What does it cost to align the spins of Bi¹¹⁺?

The bismuth ion Bi¹¹⁺ has 72 electrons and a fixed nucleus, with H = Σᵢ(−½∇ᵢ² − 83/rᵢ) + W (continuum, nonrelativistic, atomic units), where W sums 1/rᵢⱼ over 2556 pairs. Bound the lowest energy E(S) at total spin S = 0, 5, 11, 16, 22, 27, 31, 35 and 36, and compare it with the ground state's, E₀.

Bounds, including those on the percentage cost of full polarization, are rounded outwards (lower ones down, upper ones up). Gaps and percentages come from the printed numbers.

The Hartree–Fock determinant [Xe] 4f¹⁴ 5d⁴ ⁵D gives E₀ ≤ −20060. A multiplet of spin S or more has a component with 36 + S electrons up and 36 − S down, which fill levels separately. Without W, shell n holds n² of each at −3444.5/n²:

S | up, by shell | down, by shell | Σ 1/(2n²) | E(S) ≥
0 | 1 + 4 + 9 + 16 + 6 | 1 + 4 + 9 + 16 + 6 | 106/25 | −29210
5 | 1 + 4 + 9 + 16 + 11 | 1 + 4 + 9 + 16 + 1 | 106/25 | −29210
11 | 1 + 4 + 9 + 16 + 17 | 1 + 4 + 9 + 11 | 3347/800 | −28822
16 | 1 + 4 + 9 + 16 + 22 | 1 + 4 + 9 + 6 | 1651/400 | −28435
22 | 1 + 4 + 9 + 16 + 25 + 3 | 1 + 4 + 9 | 97/24 | −27844
27 | 1 + 4 + 9 + 16 + 25 + 8 | 1 + 4 + 4 | 23/6 | −26408
31 | 1 + 4 + 9 + 16 + 25 + 12 | 1 + 4 | 11/3 | −25260
35 | 1 + 4 + 9 + 16 + 25 + 16 | 1 | 29/9 | −22198
36 | 1 + 4 + 9 + 16 + 25 + 17 | 0 | 197/72 | −18850

This already excludes S = 36 for the ground state. Smearing the 72 electrons to Gaussians of width s lowers their repulsion, and their difference from a screening charge (charges q shaped like exp(−r²/a²)) has a positive Coulomb energy. Dropping that square gives Onsager's inequality W ≥ Σᵢu(rᵢ) − D, with u(r) = maxₛ[Σq erf(r/√(a² + s²))/r − 1/(√(2π)s)] and D = ΣΣqq′/√(π(a² + a′²)). That leaves independent electrons, whose lowest levels we add up. In −½∇² − 83/r + u with no condition on the spin, (q, a) = (3.6, 0.025), (14.3, 0.091), (32.1, 0.28), (21.7, 0.68) gives D ≤ 7395.07 and, per electron, the lower bounds 1s² −3011.88, 2s² −519.72, 2p⁶ −502.65, 3s² −132.06, 3p⁶ −123.56, 3d¹⁰ −107.27, 4s² −36.28, 4p⁶ −32.44, 4d¹⁰ −25.22, 4f¹⁴ −15.34, 5s² −12.19, 5p⁶ −10.75, 5d⁴ −8.24, so E₀ ≥ −13013.28 − 7395.07 ≥ −20409.

Refitting the screening for each S, and taking a determinant of that spin, brackets each excitation energy:

S | determinant | E(S) ≤ | E(S) ≥ | E(S) − E₀
0 | [Xe] 4f¹⁴ 5d⁴ | −20060 | −20409 | 0 to 349
5 | [Kr] 4d¹⁰ 4f¹⁴ 5s² 5p³ 5d⁵ 5f 6s | −20049 | −20396 | 0 to 360
11 | [Kr] 4d¹⁰ 4f⁹ 5s 5p³ 5d⁵ 5f⁷ 6s | −19992 | −20329 | 0 to 417
16 | [Kr] 4d⁷ 4f⁷ 5s 5p³ 5d⁵ 5f⁷ 6s 6p³ 6d² | −19892 | −20218 | 0 to 517
22 | [Ar] 3d¹⁰ 4s 4p³ 4d⁵ 4f⁷ 5s 5p³ 5d⁵ 5f⁷ 5g³ 6s 6p³ 6d⁵ | −19691 | −19999 | 61 to 718
27 | [Ar] 3d⁵ 4s 4p³ 4d⁵ 4f⁷ 5s 5p³ 5d⁵ 5f⁷ 5g⁸ 6s 6p³ 6d⁵ | −19082 | −19362 | 698 to 1327
31 | [Ne] 3s 3p³ 3d⁵ 4s 4p³ 4d⁵ 4f⁷ 5s 5p³ 5d⁵ 5f⁷ 5g⁹ 6s 6p³ 6d⁵ 6f³ | −18485 | −18737 | 1323 to 1924
35 | 1s² 2s 2p³ 3s 3p³ 3d⁵ 4s 4p³ 4d⁵ 4f⁷ 5s 5p³ 5d⁵ 5f⁷ 5g⁹ 6s 6p³ 6d⁵ 6f⁷ | −16238 | −16434 | 3626 to 4171
36 | 1s 2s 2p³ 3s 3p³ 3d⁵ 4s 4p³ 4d⁵ 4f⁷ 5s 5p³ 5d⁵ 5f⁷ 5g⁹ 6s 6p³ 6d⁵ 6f⁷ 7s | −13127 | −13291 | 6769 to 7282

Here are the certificates for four of these rows. For S = 16, (q, a) = (3.6, 0.025), (14.7, 0.093), (27.6, 0.27), (25.2, 0.83) and D ≤ 6724.18 (the unrounded sum of self-energies near 207, 927, 1126, 305 and cross terms near 620, 413, 123, 1603, 500, 899). For S = 22, (q, a) = (3.3, 0.024), (12.4, 0.084), (24.6, 0.23), (30.7, 0.81) and D ≤ 6436.11 (the unrounded sum of self-energies near 181, 730, 1050, 464 and cross terms near 529, 396, 141, 1406, 527, 1012). For S = 31, (q, a) = (3, 0.023), (10.7, 0.078), (22.5, 0.27), (34.7, 0.8) and D ≤ 5494.65 (the unrounded sum of self-energies near 156, 586, 748, 600 and cross terms near 445, 281, 147, 967, 521, 1043). For S = 36, (q, a) = (3.2, 0.038), (12.5, 0.13), (28.9, 0.39), (26.9, 0.98) and D ≤ 4641.57 (the unrounded sum of self-energies near 108, 479, 854, 295 and cross terms near 333, 266, 99.0, 992, 384, 832). Lower bounds on the filled levels:

subshell | S = 16 | S = 22 | S = 31 | S = 36
1s | 1↑ 1↓ −3026.40 | 1↑ 1↓ −3032.69 | 1↑ 1↓ −3073.00 | 1↑ −3165.12
2s | 1↑ 1↓ −533.25 | 1↑ 1↓ −539.82 | 1↑ 1↓ −574.74 | 1↑ −620.80
2p | 3↑ 3↓ −516.38 | 3↑ 3↓ −522.92 | 3↑ 3↓ −559.19 | 3↑ −612.17
3s | 1↑ 1↓ −144.41 | 1↑ 1↓ −150.33 | 1↑ −172.34 | 1↑ −191.15
3p | 3↑ 3↓ −136.01 | 3↑ 3↓ −142.02 | 3↑ −165.15 | 3↑ −185.93
3d | 5↑ 5↓ −119.90 | 5↑ 5↓ −126.15 | 5↑ −152.11 | 5↑ −175.62
4s | 1↑ 1↓ −45.46 | 1↑ −49.70 | 1↑ −58.95 | 1↑ −66.51
4p | 3↑ 3↓ −41.63 | 3↑ −45.89 | 3↑ −55.43 | 3↑ −63.57
4d | 5↑ 2↓ −34.47 | 5↑ −38.80 | 5↑ −49.07 | 5↑ −57.82
4f | 7↑ −24.90 | 7↑ −29.44 | 7↑ −41.01 | 7↑ −49.58
5s | 1↑ −16.38 | 1↑ −18.10 | 1↑ −21.30 | 1↑ −24.15
5p | 3↑ −14.75 | 3↑ −16.41 | 3↑ −19.61 | 3↑ −22.58
5d | 5↑ −11.81 | 5↑ −13.36 | 5↑ −16.56 | 5↑ −19.55
5f | 7↑ −8.20 | 7↑ −9.57 | 7↑ −12.63 | 7↑ −15.25
5g | empty | 3↑ −5.91 | 9↑ −7.95 | 9↑ −9.91
6s | 1↑ −7.33 | 1↑ −7.85 | 1↑ −8.81 | 1↑ −9.77
6p | 3↑ −6.68 | 3↑ −7.16 | 3↑ −8.08 | 3↑ −9.03
6d | 2↑ −5.55 | 5↑ −5.96 | 5↑ −6.80 | 5↑ −7.65
6f | empty | empty | 3↑ −5.25 | 7↑ −5.81
7s | empty | empty | empty | 1↑ −5.01

So E(16) ≥ −13493.30 − 6724.18 ≥ −20218, E(22) ≥ −13562.25 − 6436.11 ≥ −19999, E(31) ≥ −13242.31 − 5494.65 ≥ −18737 and E(36) ≥ −8649.22 − 4641.57 ≥ −13291. As −19999 > −20060, every ground state of Bi¹¹⁺ has S ≤ 21. S = 16 is not excluded: its determinant is 168 above the best one, but its gap is 326. Between neighbouring rows the bounds prove E(22) < E(27), E(27) < E(31), E(31) < E(35) and E(35) < E(36).

Each gap, split by evaluating the steps in the determinant, against its exchange energy X (uncertified):

S | gap | smearing loss | dropped square | the rest | X | gap/X
0 | 349 | 151 | 194 | 4 | 360 | 0.97
5 | 347 | 151 | 193 | 3 | 360 | 0.96
11 | 337 | 146 | 188 | 3 | 356 | 0.95
16 | 326 | 141 | 182 | 3 | 350 | 0.93
22 | 308 | 132 | 174 | 2 | 348 | 0.89
27 | 280 | 118 | 159 | 3 | 335 | 0.84
31 | 252 | 105 | 145 | 2 | 330 | 0.76
35 | 196 | 79 | 115 | 2 | 305 | 0.64
36 | 164 | 60 | 102 | 2 | 285 | 0.58

From S = 0 to 36 the antiparallel pairs, which no Fermi hole keeps apart, go from 1296 to 0, and the smearing loss from 42% to 21% of X. Full polarization costs between 33.7% and 35.7% of the total binding energy.